Lower bounds from smaller clusters, for charges (−2, +3, −1, −1) of masses (3, 1, 1, 1)

Four point charges move in continuous three-dimensional space, with H = Σ pᵢ²/2mᵢ + Σᵢ<ⱼ qᵢqⱼ/rᵢⱼ and ħ = 1. Particles 1 to 4 have charges −2, +3, −1, −1 and masses 3, 1, 1, 1. E is the bottom of the spectrum, at zero total momentum, with identical particles symmetric in space. Labels such as 12 name groups of particles. Bound E by splitting H.

Bounds are rounded outwards (lower ones down, upper ones up). Gaps, and percentages of them, come from the printed numbers.

If H is split into pieces, E is at least the sum of their ground energies. An attraction −g/r with kinetic energy νk²/2, where the momentum k is conjugate to the separation, has the ground energy −g²/(2ν). An isolated pair has ν = 1/mᵢ + 1/mⱼ:
attracting pairs | g | ν | energy alone
12 | 6 | 4/3 | −13.5
23, 24 | 3 | 2 | −2.25

Drop the repulsions (13, 14, 34) and divide each particle's kinetic energy equally among its attractions. Rounded down, the pairs get ν₁₂ = 2/3; ν₂₃ = ν₂₄ = 4/3, so E ≥ −½[36/(2/3) + 2 × 9/(4/3)] = −33.750. Better, particle 2 gives all to 12. Then ν₁₂ = 4/3; ν₂₃ = ν₂₄ = 1, and E ≥ −½[36/(4/3) + 2 × 9/1] = −22.500.

At zero total momentum p₁ can be eliminated, and any combination Σcₙpₙ with cⱼ − cᵢ = 1 (and c₁ = 0) is conjugate to the separation of i and j. A semidefinite program picks
k₁₂ = p₂ + 0.385p₃ + 0.385p₄, ν₁₂ = 1.29
k₂₃ = −0.119p₂ + 0.881p₃ + 0.055p₄, ν₂₃ = 1.465
k₂₄ = −0.119p₂ + 0.055p₃ + 0.881p₄, ν₂₄ = 1.465
To three decimals, Σνk² is 1.331p₂² + 1.333p₃² + 1.333p₄² + 0.667p₂·p₃ + 0.667p₂·p₄ + 0.666p₃·p₄, and twice the kinetic energy is 1.333p₂² + 1.333p₃² + 1.333p₄² + 0.667p₂·p₃ + 0.667p₂·p₄ + 0.667p₃·p₄. Unrounded, the latter minus the former is positive semidefinite. So E ≥ −½[36/1.29 + 2 × 9/1.465] ≥ −20.097.

A triple can also keep part of a repulsion. Each takes a positive part of the kinetic form, which fixes its three ν (rounded here, with their shares of the isolated values; the rest of each is spent in triples that lack that pair). Its energy is at least inf (hφ)/φ for its Hamiltonian h and any φ > 0 (Barta). Here log φ is a polynomial of 255 terms in compactified distances, and Bernstein expansions verify the infimum. With optimized shares:
123 (and likewise 124): potential −3/r₁₂ − 2.07/r₂₃ + 2/r₁₃, with ν₁₂ = 0.6665 (50%), ν₂₃ = 0.7609 (38%), ν₁₃ = 0.2362 (18%). Its pair 12 alone would have −6.752, and the triple is above −6.7896.
234: potential −0.93/r₂₃ − 0.93/r₂₄ + 1/r₃₄, with ν₂₃ = 1.013 (51%), ν₂₄ = 1.013 (51%), ν₃₄ = 1.402 (70%). Its pair 23 alone would have −0.4269, and the triple is above −0.4328.
So E ≥ −2 × 6.7896 − 0.4328 ≥ −14.012.

From above, 200 correlated Gaussians give E ≤ −13.920, in ball arithmetic. Relative to that energy:
pieces | E ≥ | gap | seconds
pairs, equal shares | −33.750 | 142% | –
pairs, tuned shares | −22.500 | 62% | –
pairs, mixed momenta | −20.097 | 44% | 0.02
triples | −14.012 | 0.66% | 35
Thus −14.012 ≤ E ≤ −13.920, from the row for triples. Triples close 99% of the gap that pairs leave.

The rest is uncertified. The triples' own trial energies add up to −13.969, so up to about 47% of their gap comes from bounding them, and the rest from the splitting. With the repulsions dropped, the best triples would give about −19.9. In the Gaussian state the repulsion is 2.10 (13, 14) and 0.244 (34), or 38% of the pairs' gap of 6.177. Each triple's mean in that state exceeds its bound. The last column is the loss, relative to |E|, of the best splitting without that triple and its copies.
triple | mean | excess, over all copies | loss without it
123 (×2) | −6.7535 | 0.0722 | 35%
234 | −0.4132 | 0.0196 | 2.7%

The relaxations' optimal ⟨1/r⟩, beside the Gaussian state's:
pairs | coupling | pairs' optimum | triples' optimum | Gaussians
12 | −6 | 4.65 | 4.5 | 4.49
13, 14 | +2 | dropped | 0.55 | 0.525
23, 24 | −3 | 2.05 | 0.58 | 0.537
34 | +1 | dropped | 0.23 | 0.244